Pairing of 16 active electrons in levels of a ring: quasi-spin bounds

Above one frozen level, the model keeps five levels (m=±1, m=±2, m=±3, m=±4, m=±5) at ε = 0, 3, 8, 15, 24 (in model units), with room for Ω = 2, 2, 2, 2, 2 time-reversed pairs. All 16 electrons are paired (seniority 0). With p_j pairs in level j, and S₊ = Σ S_j₊ creating a pair in any state,
H = 6 p₂ + 16 p₃ + 30 p₄ + 48 p₅ − G S₊S₋, G = 10.
Bound the lowest energy E in this sector.

Bounds are rounded outwards (lower ones down, upper ones up), and the terms that go into them to the safe side. Gaps come from the printed numbers, unless stated otherwise.

The levels are quasi-spins 1, 1, 1, 1, 1, with S_j₊S_j₋ = p_j(Ω_j − p_j + 1). The Fermi sea p = (2, 2, 2, 2, 0) gives E ≤ 104 − 10·(2·1 + 2·1 + 2·1 + 2·1) = 24. The total quasi-spin is ≤ 5, so its Casimir gives S₊S₋ ≤ 8·3 = 24 and E ≥ 104 − 10·24 = −136. The state φ that attains 24 fills each level to 4/5, and has energy (4/5)·200 − 240 ≤ −80.0.

Cauchy–Schwarz. Here the hole ordering S₊S₋ = S₋S₊ + 6 does better. With weights w = 0.162, 0.171, 0.187, 0.215, 0.265 of sum 1, S₋S₊ ≤ Σ S_j₋S_j₊/w_j, so H ≥ Σ f_j(p_j) − 60 with convex f_j:
f₁ = −(10/0.162)(p + 1)(2 − p), increments 0, 123.5
f₂ = 6 p − (10/0.171)(p + 1)(2 − p), increments 6.0, 123.0
f₃ = 16 p − (10/0.187)(p + 1)(2 − p), increments 16.0, 123.0
f₄ = 30 p − (10/0.215)(p + 1)(2 − p), increments 30.0, 123.0
f₅ = 48 p − (10/0.265)(p + 1)(2 − p), increments 48.0, 123.5
The 8 smallest increments end at 123.0 (next: 123.5) and give p = (1, 2, 2, 2, 1), so E ≥ −123.46 + 12 + 32 + 60 − 27.48 − 60 ≥ −107.0.

Hole pairs as bosons. The full levels have Σ 2ε_jΩ_j = 200, and S₊S₋ = S₋S₊ + 6. Since Ω_j − p_j ≥ S_j₋S_j₊/Ω_j, Cauchy–Schwarz shows that each of the 2 missing pairs takes away at most z, for any z > 48 with G Σ Ω_j/(z − 2ε_j) ≤ 1. At z = 123.21 that sum is 10·(2/123.21 + 2/117.21 + 2/107.21 + 2/93.21 + 2/75.21) < 1, so E ≥ 200 − 60 − 2·123.21 ≥ −106.5.

Two-level pieces. Write H as a sum of four pieces, each with one step of the spectrum and a share of G, so that E is at least the sum of their minima. With q pairs above level k, a piece is tridiagonal in q, for two quasi-spins that Perron–Frobenius makes maximal.
k | piece | quasi-spins | q | lowest ≥
1 | 6 q − 0.8 S₊S₋ | 1, 4 | 6 to 8 | 18.28
2 | 10 q − 2 S₊S₋ | 2, 3 | 4 to 6 | −1.93
3 | 14 q − 3.3 S₊S₋ | 3, 2 | 2 to 4 | −37.04
4 | 18 q − 3.9 S₊S₋ | 4, 1 | 0 to 2 | −67.67
Piece 1 has diagonal (20, 29.2, 41.6) and off-diagonal −0.8·(√28, 4). Shifted by −18.28, its pivots are 1.72, 0.501, 2.9 > 0.
Piece 2 has diagonal (8, 18, 36) and off-diagonal −2·(√40, 6). Shifted by 1.93, its pivots are 9.93, 3.82, 0.21 > 0.
Piece 3 has diagonal (−11.6, −10.8, 3.2) and off-diagonal −3.3·(6, √40). Shifted by 37.04, its pivots are 25.4, 10.8, 0.017 > 0.
Summing all four, E ≥ −88.36.

Barta. No off-diagonal element of H is positive, so E is at least the least local energy Hψ/ψ of any ψ > 0. With the amplitude Π x_j^p_j on each placement of the 8 pairs, Hψ/ψ = Σ 2ε_j p_j − G[8 + (Σ p_j/x_j)(Σ (Ω_j − p_j) x_j)]. For x = 1, 0.9513, 0.8701, 0.7565, 0.6104, the five lowest of the 15 fillings p and the highest are
(0, 2, 2, 2, 2): 200 − 10·(8 + 10.3213·2) ≥ −86.43
(2, 0, 2, 2, 2): 188 − 10·(8 + 10.2189·1.9026) ≥ −86.43
(2, 2, 2, 0, 2): 140 − 10·(8 + 9.6776·1.513) ≥ −86.43
(2, 2, 2, 2, 0): 104 − 10·(8 + 9.0448·1.2208) ≥ −86.42
(2, 2, 0, 2, 2): 168 − 10·(8 + 10.0227·1.7402) ≥ −86.42
(1, 2, 2, 2, 1): 152 − 10·(8 + 9.683·1.6104) ≥ −83.94
So E ≥ −86.43.

The projected BCS state (S₁₊ + 0.95 S₂₊ + 0.87 S₃₊ + 0.75 S₄₊ + 0.61 S₅₊)⁸|0⟩/8! has a squared norm of about 2.25, the t⁸ coefficient of (1 + t)² (1 + 0.9025 t)² (1 + 0.7569 t)² (1 + 0.5625 t)² (1 + 0.3721 t)². It has ⟨p⟩ ≈ 1.73, 1.71, 1.65, 1.55, 1.36 and, from unrounded values, Σ 2ε_j⟨p_j⟩ ≤ 148.4851 and ⟨S₊S₋⟩ ≥ 23.40815, so E ≤ 148.4851 − 10·23.40815 ≤ −85.596. Barta's least and greatest local energies Hψ/ψ for a converged ψ > 0 (15 components, 10 ms) give −85.601 ≤ E ≤ −85.600, with ⟨p⟩ ≈ 1.73, 1.70, 1.65, 1.55, 1.36. That upper bound is a gain of 109.6 on the sea, of which this projected state misses 0.0036%.

The column G = 10 gives the gap from each lower bound above to −85.600, as a share of that gain. The other two use their own gains, and retuned, unrounded bounds.
method | G = 2.5 | G = 10 | G = 40 | time
Casimir | 458% | 46% | 9.3% | <1 ms
Cauchy–Schwarz | 33% | 20% | 14% | 20 ms
bosons | 100% | 19% | 5.8% | 0.1 s
two-level pieces | 60% | 2.5% | 0.12% | 70 ms
Barta | 31% | 0.76% | 0.030% | 20 ms